Li²⁺ in a spherical cavity with a harmonic potential and a Robin wall: Temple and Lehmann bounds

In atomic units, H = −½∇² − 3/r + 8r² acts in the 3D continuum region r < 0.5, with ∂ψ/∂r = −½ψ at r = 0.5. Enclose E, the lowest level with ℓ = 1. Levels are counted within that sector.

Bounds, including intermediate ones, are rounded outwards (lower ones down, upper ones up). Gaps and percentages come from the printed numbers.

If E < ρ ≤ E₂, the second level, then (H − E)(H − ρ) ≥ 0. That gives Temple's E ≥ ⟨H⟩ − variance/(ρ − ⟨H⟩) whenever ⟨H⟩ < ρ. A polynomial with one node whose local energy Hψ/ψ is proved to exceed 59.4 shows that E₂ does too. Rounding down, take ρ = 59.

Put r = ½x and write the radial function as r f(x). On 0 < x < 1,
  Hf = [−2x f″ − 8f′ − (6 − 2x³)f]/x.
The measure is x⁴ dx, and f needs f′(1) = −(5/4)f(1). The first three basis functions are
  f₁ = 9 − 5x,  Hf₁ = −14/x + 30 + 18x² − 10x³
  f₂ = 13x − 9x²,  Hf₂ = −104/x + 102 + 54x + 26x³ − 18x⁴
  f₃ = 17x² − 13x³,  Hf₃ = −340 + 366x + 78x² + 34x⁴ − 26x⁵
i, j | ⟨fᵢ, fⱼ⟩ | ⟨fᵢ, Hfⱼ⟩ | ⟨Hfᵢ, Hfⱼ⟩
1, 1 | 167/35 | 1115/63 | 18413/231
1, 2 | 239/56 | 21211/1260 | 159043/1155
2, 2 | 109/28 | 283793/13860 | 199361/429
1, 3 | 965/252 | 73267/4620 | 87919/495
2, 3 | 1277/360 | 51617/2310 | 61167209/90090
3, 3 | 1621/495 | 41089/1540 | 4594769/4095

Alone, f₁ has ⟨H⟩ = 5575/1503 ≈ 3.7092 and variance 2.947. Subtracting 2.947/55.29 ≈ 0.0533 gives E ≥ 3.6559.
The 2×2 secular equation ε² − 63.64353ε + 219.5125 ≈ 0 has roots 3.6596 and 59.985 (rounded up), so E ≤ 3.6596. Lehmann's vector, which maximizes the Temple bound, is near
  f = 16f₁ − 3f₂ = 144 − 119x + 27x²,
  Hf = 88/x + 174 − 162x + 288x² − 238x³ + 54x⁴,
with ⟨H⟩ ≈ 3.65962741 and variance 0.032840. Subtracting 0.032840/55.340 ≈ 0.00059342 gives E ≥ 3.659033.
The 3×3 secular equation ε³ − 224.856ε² + 10473.8ε − 35365.5 ≈ 0 has roots 3.6594, 59.927 and 161.28 (rounded up), so E ≤ 3.6594. Lehmann's vector is near
  f = 36f₁ − 5f₂ − f₃ = 324 − 245x + 28x² + 13x³,
  Hf = 16/x + 910 − 636x + 570x² − 490x³ + 56x⁴ + 26x⁵,
with ⟨H⟩ ≈ 3.659753 and variance 0.02180. Subtracting 0.02180/55.34 ≈ 0.000394 gives E ≥ 3.659359.

More polynomials close the gap, which is given relative to Δ = E₂ − E ≈ 55.8:
functions | Ritz upper | Temple with Ritz's vector | Lehmann lower | gap/Δ | seconds
1 | 3.710 | 3.655 | 3.655 | 9.9e-4 | 0.001
2 | 3.65952 | 3.65903 | 3.65903 | 8.8e-6 | 0.002
3 | 3.659371 | 3.659333 | 3.659360 | 2.0e-7 | 0.003
4 | 3.65936491 | 3.65936463 | 3.65936467 | 4.3e-9 | 0.004

At ρ = 59, raising the lower bound from 3.659360 to 3.65936467 closes 42% of the 3-function gap.

The sector's lowest level of H + g/r is concave in g, with slope ⟨1/r⟩. Local-energy bounds put it above 6.385 at g = 1, above 0.906 at g = −1 and below 3.660 at g = 0. The two chords give 2.725 ≤ ⟨1/r⟩ ≤ 2.754.